Width of the second band of the optical superlattice 1.5 cos 2x + 2.5 cos 8x

An atom on the infinite line has H = −d²/dx² + V with V = 1.5 cos 2x + 2.5 cos 8x, of period π, in recoil units. Bound the width of band 2, counting the lowest as 1.

Bounds are rounded outwards (lower ones down, upper ones up). Percentages, and bounds on the width for this V, come from the printed numbers.

V is even, so by Floquet theory gap n lies between the levels aₙ and bₙ that grow out of cos nx and sin nx. Band 2 runs from max(a₁, b₁) to min(a₂, b₂), and bounding all four as below shows that these are a₁ and b₂. Subdividing the period proves V ≥ v = −3.58, against −4 from the amplitudes alone.

a₁ is the lowest level among cos x, cos 3x, cos 5x, …, where
V cos x = 0.75 cos x + 0.75 cos 3x + 1.25 cos 7x + 1.25 cos 9x
V cos 3x = 0.75 cos x + 2 cos 5x + 1.25 cos 11x
V cos 5x = 2 cos 3x + 0.75 cos 7x + 1.25 cos 13x
Twice the mean of f(H − E)g, for f and g up to cos 5x, is the matrix

  [1.75 − E, 0.75, 0]
  [0.75, 9 − E, 2]
  [0, 2, 25 − E]

At E = 1.672 its pivots in Gaussian elimination (exact in sign) are 0.0780, 0.116 and −11.0. As one is negative, min–max gives a₁ < 1.672. On the omitted waves H − E ≥ q² + v − E, where q ≥ 7 is the wave number. So the Schur complement is at least the matrix minus Σ uuᵀ/(q² + v − E), with u each wave's column of couplings. For the lower bound take E = 1.615:

omitted | u | denominator
cos 7x | (1.25, 0, 0.75) | 49 − 3.58 − 1.615 = 43.805
cos 9x | (1.25, 0, 0) | 81 − 3.58 − 1.615 = 75.805
cos 11x | (0, 1.25, 0) | 121 − 3.58 − 1.615 = 115.805
cos 13x | (0, 0, 1.25) | 169 − 3.58 − 1.615 = 163.805

The entries that change are
(1, 1): 0.135 − 1.5625/43.805 − 1.5625/75.805 ≈ 0.078718
(1, 3): 0 − 0.9375/43.805 ≈ −0.021402
(2, 2): 7.385 − 1.5625/115.805 ≈ 7.371507
(3, 3): 23.385 − 0.5625/43.805 − 1.5625/163.805 ≈ 23.362620

The pivots become 0.0787, 0.226 and 1.84. As none is negative, a₁ ≥ 1.615.

b₂ is the lowest level among sin 2x, sin 4x, sin 6x, …, where
V sin 2x = 0.75 sin 4x − 1.25 sin 6x + 1.25 sin 10x
V sin 4x = 0.75 sin 2x − 1.25 sin 4x + 0.75 sin 6x + 1.25 sin 12x
V sin 6x = −1.25 sin 2x + 0.75 sin 4x + 0.75 sin 8x + 1.25 sin 14x
Up to sin 6x the matrix is

  [4 − E, 0.75, −1.25]
  [0.75, 14.75 − E, 0.75]
  [−1.25, 0.75, 36 − E]

At E = 3.896 its pivots are 0.104, 5.45 and −0.429. As one is negative, b₂ < 3.896. For the lower bound take E = 3.878:

omitted | u | denominator
sin 8x | (0, 0, 0.75) | 64 − 3.58 − 3.878 = 56.542
sin 10x | (1.25, 0, 0) | 100 − 3.58 − 3.878 = 92.542
sin 12x | (0, 1.25, 0) | 144 − 3.58 − 3.878 = 136.542
sin 14x | (0, 0, 1.25) | 196 − 3.58 − 3.878 = 188.542

The entries that change are
(1, 1): 0.122 − 1.5625/92.542 ≈ 0.105116
(2, 2): 10.872 − 1.5625/136.542 ≈ 10.860557
(3, 3): 32.122 − 0.5625/56.542 − 1.5625/188.542 ≈ 32.103764

The pivots become 0.105, 5.51 and 0.271. As none is negative, b₂ ≥ 3.878.

So 2.206 ≤ b₂ − a₁ ≤ 2.281. With other numbers of waves in each sector:

waves | a₁ | b₂ | uncertainty/width | time
1 | [1.54, 1.76] | [3.86, 4.01] | 16% | 2 ms
2 | [1.615, 1.674] | [3.871, 3.948] | 6.0% | 2 ms
3 | [1.615, 1.672] | [3.878, 3.896] | 3.3% | 2 ms
4 | [1.618, 1.639] | [3.878, 3.896] | 1.7% | 3 ms
5 | [1.61938, 1.61957] | [3.879066, 3.879154] | 0.012% | 2 ms
6 | [1.6193891, 1.6193964] | [3.879068, 3.879083] | 0.00099% | 2 ms

The width therefore lies in [2.2596716, 2.2596939], about 75% of the free value 4 − 1.

A band's Wannier function is centred on x = 0 if its two edges have the same parity, and on π/2 otherwise (Kohn, Zak). Certified with up to 24 waves, and rounded outwards:

band | bottom | top | centre
1 | a₀ ≥ −0.32 | b₁ ≤ 0.14 | π/2
2 | a₁ ≥ 1.61 | b₂ ≤ 3.88 | π/2
3 | a₂ ≥ 4.16 | a₃ ≤ 8.82 | 0
4 | b₃ ≥ 9.03 | b₄ ≤ 14.77 | 0

Changing one amplitude:

amplitude of cos 8x | width of band 2
−2.5 | [2.27, 2.28]
0 | [2.28, 2.29]
1.25 | [2.27, 2.28]
2.5 | [2.25, 2.26]
5 | [2.21, 2.22]
7.5 | [2.14, 2.15]